How a Zeeman field on C2 polarizes the rest of 2-pyrone

2-Pyrone, C₅H₄O₂, is the planar ring O–C(O)–CH–CH–CH–CH, numbered 1 to 6 in that order, with O7 on C2. The ring atoms lie on a circle in the yz plane, with z pointing from its centre to O1 and numbers increasing from +z towards +y, and outside bonds are radial. It has O1–C2 = 1.39, C2–C3 = 1.47, C3–C4 = 1.36, C4–C5 = 1.44, C5–C6 = 1.36, C6–O1 = 1.33, C2–O7 = 1.20 and C–H = 1.09 Å. Ĥ is the Coulomb Hamiltonian of 8 π electrons (42 more are frozen) in 7 orbitals: π₁² π₂² π₃² π₄² of Hartree–Fock (RHF) in cc-pVDZ, and the 3 virtual π combinations closest to the STO-3G space. Its rounded integrals define a finite-basis problem, not the continuum one. Energies are in Eh, with totals counted from E(RHF) = −341.398 Eh. The Fock levels are π₁ −0.665 (57% on O1), π₂ −0.517 (50% on O7), π₃ −0.456 (35% on C4), π₄ −0.330 (28% on C3), π₅ 0.162 (30% on C4), π₆ 0.251 (32% on C2) and π₇ 0.402. Percentages are uncertified weights of orbitals on atoms and, below, of vectors in excitations i → a of the RHF determinant (only the largest are listed).

ψ is the lowest of 490 ¹A′ states (in Cs), with energy E₀. Let O_b be the π spin S_z on atom b, in Löwdin-orthogonalized projections of the valence STO-3G functions. Adding −εO_a to Ĥ, where a is C2, changes ⟨O_b⟩ by εR_b to first order. Bound R_b, first when b is C6. Bounds are rounded outwards. Widths are taken from the printed bounds; other table entries, intermediate steps and diagnostics use unrounded values.

As an exception, the self-response's ratio to the uncoupled one comes from the printed numbers. Its range is rounded outwards.

R_b = 2⟨f|K⁻¹|g⟩, where K = Ĥ − E₀, and f and g are O_aψ and O_bψ, both triplets. An untimed diagonalization, then verified, supplies ψ and the gap in K ⪰ Δ for each symmetry in which f has a part:
symmetry | states | lowest state | Δ | f consists of | ‖f‖ | ‖g‖ | ⟨f, g⟩
³A′ | 588 | 75% π₄ → π₅ | 0.168 | 28% π₂ → π₆ and 22% π₁ → π₆ | 0.383 | 0.4019 | 0.001

For any x and y, with residuals r = f − Kx and s = g − Ky, J = ⟨f, y⟩ + ⟨x, s⟩ is off by ⟨r|K⁻¹|s⟩. As ‖2K⁻¹ − 1/Δ‖ ≤ 1/Δ, R_b lies in 2J + (⟨r, s⟩ ± ‖r‖‖s‖)/Δ (Barnsley–Robinson). With x = y = 0 this is (0.0009565 ± 0.3830×0.4019)/0.168 ≈ [−0.92, 0.93]. Taking x = f/ω, with f's mean excitation energy ω = 0.399, and y likewise, gives 0.0117 + (0.0007159 ± 0.1321×0.2125)/0.168 ≈ [−0.16, 0.19]. Later rows make J stationary in larger spaces: the span of O_cψ over all atoms c, or excitations of the determinant. Widths are relative to the uncertified R_b = 0.0179.
x and y | dimension | ms | 2J | centre shift | ± | R_b | relative width | R_a
x = y = 0 | 0 | 3 | 0 | 0.006 | 0.916 | [−0.92, 0.93] | 10300% | [0.00, 1.75]
x ∝ f, y ∝ g | 1 | 4 | 0.012 | 0.004 | 0.167 | [−0.16, 0.19] | 1960% | [0.73, 0.95]
span of all O_cψ | 6 | 4 | 0.013 | 0.011 | 0.07 | [−0.05, 0.10] | 838% | [0.796, 0.856]
singles | 12 | 6 | 0.01 | 0.016 | 0.641 | [−0.62, 0.67] | 7210% | [0.64, 1.58]
up to doubles | 96 | 6 | 0.009 | 0.021 | 0.613 | [−0.59, 0.65] | 6930% | [0.66, 1.55]
up to triples | 312 | 7 | 0.0177 | 0.0011 | 0.0458 | [−0.027, 0.065] | 514% | [0.805, 0.867]
up to quadruples | 510 | 13 | 0.0176 | 0.0016 | 0.0297 | [−0.011, 0.049] | 335% | [0.807, 0.851]
up to quintuples | 582 | 14 | 0.0178611 | −0.0000039 | 0.0000469 | [0.017810, 0.017905] | 0.53% | [0.811407, 0.811457]

The 6 vectors made from the correlated ψ give an interval 8.3 times narrower than the 96 excitations of the determinant.

For all atoms, beside the uncertified sum over uncoupled RHF orbitals:
b | bonds from C2 | ⟨f, g⟩ | uncoupled | x ∝ f, y ∝ g | span of all O_cψ | up to quintuples | first of all the trial spaces to fix the sign
C2 | 0 | 0.1467 | 0.280 | [0.73, 0.95] | [0.796, 0.856] | [0.811407, 0.811457] | x ∝ f, y ∝ g
O1 | 1 | −0.0177 | −0.034 | [−0.11, 0.02] | [−0.059, 0.000] | [−0.025143, −0.025077] | up to triples
C3 | 1 | −0.0180 | −0.029 | [−0.28, 0.05] | [−0.18, −0.02] | [−0.092479, −0.092424] | span of all O_cψ
O7 | 1 | −0.1133 | −0.195 | [−0.84, −0.69] | [−0.792, −0.733] | [−0.756139, −0.756098] | x ∝ f, y ∝ g
C4 | 2 | 0.0029 | −0.010 | [−0.09, 0.21] | [0.00, 0.14] | [0.062737, 0.062782] | up to triples
C6 | 2 | 0.0010 | −0.003 | [−0.16, 0.19] | [−0.05, 0.10] | [0.017810, 0.017905] | up to quintuples
C5 | 3 | −0.0016 | −0.010 | [−0.16, 0.12] | [−0.09, 0.04] | [−0.018392, −0.018346] | up to quintuples

The signs provably alternate with the number of bonds. The uncoupled estimate has the wrong sign at C4 and C6. By the best bounds on R_a, the self-response is 2.89 to 2.90 times the uncoupled one.